Two protons and four neutrons in the 0f7/2 shell with a quadrupole force: bounds on the lowest I = 0, T = 1 level

Two protons and four neutrons occupy one j = 7/2 orbit, a finite basis of 16 states. In MeV,
H = −n₀ − 0.81 n₁ − 0.47 n₂ − 0.05 n₃ + 0.33 n₄ + 0.52 n₅ + 0.33 n₆ − 0.47 n₇,
where n_J counts the pairs of angular momentum J = 0, …, 7 (isospin 1 for even J, 0 for odd). The pair energies are those of a pure quadrupole–quadrupole attraction, rounded. Bound E, the lowest of the five levels with total spin I = 0 and isospin T = 1.

Bounds are rounded outwards (lower ones down, upper ones up), and the certificate's collected terms down. Gaps and percentages come from the printed numbers.

⟨H⟩ depends only on the mean n_J ≥ 0, so minimizing it under any conditions that every state obeys bounds E from below. There are 6·5/2 = 15 pairs, so E ≥ 15·(−1) = −15. Written as a sum over pairs, T² fixes Y = n₀ + n₂ + n₄ + n₆ at T(T + 1)/2 + 3·6·4/8 = 10. Likewise I² fixes X = 2 n₁ + 6 n₂ + 12 n₃ + 20 n₄ + 30 n₅ + 42 n₆ + 56 n₇ at I(I + 1) + 6·4·j(j + 1) = 378. These sum rules give −9.25, at n₀ = 23/3, n₆ = 7/3 and n₇ = 5.

The square of the rank-k multipole operator (k = 2, …, 7) can't be negative. Recoupled into pairs, it is G_k = 6 + 2 Σ R_k(J) n_J ≥ 0, with R_k(J) = −8(−1)^J{7/2 7/2 J; 7/2 7/2 k} (a 6j symbol). The isovector one (k ≥ 1) is G′_k = 18 + 2 (Σ_(J even) − 3 Σ_(J odd)) R_k(J) n_J ≥ 0. The SO(5) quasi-spin Casimir gives n₀ = [(6 − v)(16 − v)/4 + t(t + 1) − 2]/8 at seniority v and reduced isospin t. State counting allows (v, t) = (0, 0), (4, 0) and (6, 1), with n₀ = 11/4, 1/2 and 0, so n₀ ≤ 11/4.

Of these 14 inequalities the minimum violates six. Each step imposes the violated one that raises the bound most. Only the closest runners-up are named, and bounds come from the unrounded minima.
1. G₇ = 6 − (12870 n₀ − 10010 n₁ + 6006 n₂ − 2730 n₃ + 910 n₄ − 210 n₅ + 30 n₆ − 2 n₇)/6435 is −9.34 there. Imposing G₇ ≥ 0 gives E ≥ −6.15, at n₀ ≈ 4.75, n₁ ≈ 2.27, n₆ ≈ 5.25 and n₇ ≈ 2.73. In its place, n₀ ≤ 11/4 would give −7.30, G′₁ (which was −19) would give −7.34 and G₃ (which was −9.6) would give −7.40.
2. G₃ = 6 − (462 n₀ + 286 n₁ + 22 n₂ − 186 n₃ − 202 n₄ + 6 n₅ + 238 n₆ − 98 n₇)/231 is −10.6 there. Imposing G₃ ≥ 0 gives E ≥ −5.69, at n₀ ≈ 1.24, n₁ ≈ 1.18, n₂ ≈ 5.72, n₆ ≈ 3.04 and n₇ ≈ 3.82. In its place, n₀ ≤ 11/4 would give −5.88, G₅ (which was −4.9) would give −5.98 and G′₇ (which was −2.1) would give −6.00.
3. G′₁ = 18 − (126 n₀ − 354 n₁ + 102 n₂ − 234 n₃ + 46 n₄ − 18 n₅ − 42 n₆ + 294 n₇)/63 is −2.9 there. Imposing G′₁ ≥ 0 gives E ≥ −5.38, at n₀ ≈ 0.927, n₁ ≈ 1.39, n₂ ≈ 5.77, n₆ ≈ 3.30 and n₇ ≈ 3.61.
Now all 14 hold, and G₇ is no longer tight. For a certificate, subtract the conditions with rounded multipliers, collect terms, and give all 15 pairs the lowest coefficient:
H ≥ H − 0.1925 G₃ − 0.1057 G′₁ − 0.8032 (Y − 10) − 0.02051 (X − 378)
≥ 12.7271 − 1.2068 n₀ − 1.2067 n₁ − 1.2068 n₂ − 0.8438 n₃ − 0.9746 n₄ − 0.1205 n₅ − 1.2068 n₆ − 1.2070 n₇
≥ 12.7271 − 15·1.2070 ≥ −5.38.
Leaving out one group at a time, the linear program falls to −6.10 without the odd-rank G_k and to −5.69 without the G′_k, and can spare seniority or the even-rank G_k.

Trial states in this sector bound E from above. The one of seniority 0, with n_J ≈ 2.75, 0.42, 1.34, 0.97, 2.42, 1.53, 3.49, 2.08, gives E ≤ −2.00. The best I = 0, T = 1 vector in 166 determinants (10 ms), with n_J ≈ 1.76, 0.96, 3.02, 0.85, 2.05, 0.21, 3.18, 2.98, gives E ≤ −3.56. (A state of greatest G₂ does as well, to two decimals.) The best vector's excess of 1.82 MeV over −5.38 comes from the certificate's terms (multiplier times value in the unrounded state), led by 0.1057·4.93 for G′₁ (29%), 0.2324·2.05 for n₄ (26%), 0.3632·0.853 for n₃ (17%), 0.1925·1.47 for G₃ (16%) and 1.0865·0.206 for n₅ (12%).

For O of the form a†a†a† (T1) or a†a†a (T2), the three-body terms of O†O + OO† ≥ 0 cancel, which leaves 37 matrix conditions on the n_J, of size ≤ 8. Step 3 violates 15, above all T2 at rank 1/2 and isospin 1/2. That one implies −98 n₀ − 84 n₁ + 6 n₂ + 132 n₃ + 130 n₄ − 3 n₅ − 68 n₆ + 52 n₇ ≥ 0, where step 3 has −210, and this cut alone gives −4.75. With all 37, a minimum (uncertified) has n_J ≈ 1.64, 1.04, 3.46, 0.79, 1.71, 0.00, 3.19, 3.17.
conditions | E ≥ | gap | time
sum rules | −9.25 | 130% | <1 ms
linear program | −5.38 | 41% | 1 ms
+ T1 | −5.16 | 36% | 20 ms
+ T2 | −4.02 | 10% | 40 ms
Gaps to the upper bound are shares of the 4.39 MeV of binding below 0.83, the mean energy of all T = 1 states. So −4.02 ≤ E ≤ −3.56 MeV, with the lower bound from the T2 row, whose own certificate isn't printed.

Nearby spins have these numbers of levels, two lower bounds and upper bound.
I | levels | linear program | + T1, T2 | E ≤
0 | 5 | −5.38 | −4.02 | −3.56
1 | 4 | −5.27 | −3.78 | −1.54
2 | 13 | −5.26 | −3.93 | −3.16
3 | 11 | −5.09 | −3.62 | −1.60
4 | 17 | −4.97 | −3.63 | −2.66
5 | 13 | −4.76 | −3.39 | −1.64
6 | 16 | −4.52 | −3.10 | −2.02
7 | 11 | −4.23 | −2.70 | −0.87
The lowest T = 1 level lies at or below −3.56. Run on all 15 possible spins, listed or not, the linear program leaves I ≤ 8 for it, the least bound among the rest being −3.53 at I = 9. Adding T1 and T2 leaves I ≤ 4, the least bound among the rest being −3.53 at I = 9, where only the linear program was run.